The 4sσ level of NaLi¹³⁺ at R = 3 bohr

An electron in ℝ³ has H = −½Δ − 11/r_A − 3/r_B in atomic units, with A and B fixed 3 apart. In ξ = (r_A+r_B)/3 and η = (r_B−r_A)/3, 4sσ has axial angular momentum m = 0, 3 nodes in ξ and no node in η. We enclose the 4sσ eigenvalue E.

Bounds are rounded outwards (lower ones down, upper ones up). Gaps and percentages come from the printed numbers, unless stated otherwise.

At R = 0 the level is the 4s state of charge 14, at −49/8. At large R, 4sσ becomes A's n = 4 parabolic state with n₁ = 3, n₂ = 0, at −121/32. The multipole series −121/32 − 3/R + 54/(11R²) − 936/(121R³) estimates −4.522, without proof.

With E = −(2/9)p², 2r_Ar_B(H−E) splits into
X = −∂(ξ²−1)∂ + p²(ξ²−1) − 42ξ on ξ > 1 and Y = −∂(1−η²)∂ + p²(1−η²) − 24η on |η| < 1.
Let α be X's fourth eigenvalue, and β Y's lowest. Both grow with p, and they cancel at the p of 4sσ. So any p and λ with α ≥ λ ≥ −β prove E ≥ −(2/9)p², and the reverse inequalities prove the reverse.

For a lower bound take p = 4.5 and λ = 14, and put ν = 42/2p = 14/3 and x = 9(ξ−1). Expand in Laguerre functions, f = e^(−x/2) Σ cₖLₖ(x). X is the diagonal 18(k+1/2) − ν(ν−1) − 42, plus D†D with D = x d/dx + x/2 − 11/3. D†D is a sum of squares that link neighbouring k. Dropping the squares that reach k ≥ 5 can only lower X − 14. It leaves a diagonal tail ≥ 25.8 and this form, exact in the proof and rounded here:
−64.11c₀² − 46.11c₁² − 28.11c₂² − 10.11c₃² + 7.889c₄² + (3.667c₀ + c₁)² + (2.667c₁ + 2c₂)² + (1.667c₂ + 3c₃)² + (0.6667c₃ + 4c₄)².
Gaussian elimination, here and below on the exact form, gives the pivots −50.7 (c₀), −37.7 (c₁), −20.6 (c₂), 0.548 (c₃), 10.9 (c₄). Each negative one counts an eigenvalue under λ, and with 3 negative pivots, α ≥ 14.

On series Σ (2l+1)uₗPₗ(η) of Legendre polynomials, Y + 14 has the form Σ [(2l+1)(l²+l−10)uₗ² + 24(l+1)(uₗ−uₗ₊₁)² + 20.25(l+1)(l+2)(uₗ−uₗ₊₂)²/(2l+3)]. Dropping the squares that reach l ≥ 6 leaves a tail ≥ 32 and this symmetric 6×6 band matrix:
l | diagonal | to l+1 | to l+2 | pivot
0 | 27.5 | −24 | −13.5 | 27.5
1 | 72.3 | −48 | −24.3 | 51.4
2 | 148.2 | −72 | −34.71 | 72.0
3 | 251.3 | −96 | −45 | 100
4 | 340.7 | −120 | – | 116
5 | 385 | – | – | 69.6
With no negative pivot, β ≥ −14 and E ≥ −(2/9)(4.5)² ≥ −4.500.

For an upper bound keep every square, but set the coefficients with k ≥ 5 or l ≥ 6 to zero, which can only raise α and β. At p = 4.45, λ = 13.4 and ν = 420/89, X − 13.4 gives
−64.05c₀² − 46.25c₁² − 28.45c₂² − 10.65c₃² + 7.149c₄² + (3.719c₀ + c₁)² + (2.719c₁ + 2c₂)² + (1.719c₂ + 3c₃)² + (0.7191c₃ + 4c₄)² + (−0.2809c₄)²,
with pivots −50.2 (c₀), −37.6 (c₁), −20.7 (c₂), 0.151 (c₃), −31.7 (c₄), so α < 13.4. Y + 13.4 gives Σ [(2l+1)(l²+l−10.6)uₗ² + 24(l+1)(uₗ−uₗ₊₁)² + 19.8025(l+1)(l+2)(uₗ−uₗ₊₂)²/(2l+3)], which is about −7.2 at (u₀, u₁, u₂, u₃, u₄, u₅) = (13, 11, 7, 4, 2, 1). So β < −13.4 and E < −4.400.

Keeping N Laguerre and L Legendre terms, and tuning p, gives these bounds on E. The spreads are the distances between the two bounds on α, and on β, at the true p.
N | L | α spread | β spread | lower | upper | gap/(−E) | time
0 | 0 | – | – | −6.70 | none | – | 5 ms
5 | 2 | 0.001 | 20 | −5.38 | −3.60 | 40% | 7 ms
5 | 4 | 0.001 | 5 | −4.82 | −4.32 | 11% | 8 ms
5 | 6 | 0.001 | 0.4 | −4.466 | −4.425 | 0.93% | 7 ms
5 | 8 | 0.001 | 0.009 | −4.43217 | −4.43125 | 0.021% | 7 ms
6 | 10 | 2×10⁻⁵ | 7×10⁻⁵ | −4.4313945 | −4.4313863 | 0.00019% | 7 ms
8 | 12 | 2×10⁻⁸ | 2×10⁻⁷ | −4.431387554 | −4.431387529 | 5.6×10⁻⁷% | 8 ms
The first row, with no squares, solves 14p + 21/p − 441/p² = 66. With long cuts but one whole group of squares omitted, the bound is −5.37 without D†D (21% too low), −4.84 without p²(1−η²) (9.2% too low) and −4.67 without 24(1−η) (5.4% too low). The estimate −4.522 was 2.0% too low.

Uncertified, the eigenfunctions of X and Y for 4sσ have ⟨ξ⟩ = 1.714, ⟨ξ²⟩ = 3.299, ⟨η⟩ = 0.906 and ⟨η²⟩ = 0.829. So ⟨1/r_A⟩ = (2/3)(1.714 + 0.906)/(3.299 − 0.829) = 0.707, ⟨1/r_B⟩ = (2/3)(1.714 − 0.906)/(3.299 − 0.829) = 0.218. Their unrounded values give ⟨−½Δ⟩ = 4.00 and, by the virial theorem, dE/dR = 0.14.

Stretching NaLi¹³⁺ in 4sσ, cuts that reach a gap of 0.01% before rounding give:
R | p | N | L | E
1.5 | 2.3 | 6 | 7 | [−4.7570, −4.7568]
3 | 4.5 | 5 | 9 | [−4.4316, −4.4313]
5 | 7.3 | 5 | 11 | [−4.2339, −4.2337]
8 | 11 | 5 | 13 | [−4.0927, −4.0925]
12 | 17 | 5 | 15 | [−4.0015, −4.0011]
25 | 35 | 5 | 21 | [−3.8941, −3.8938]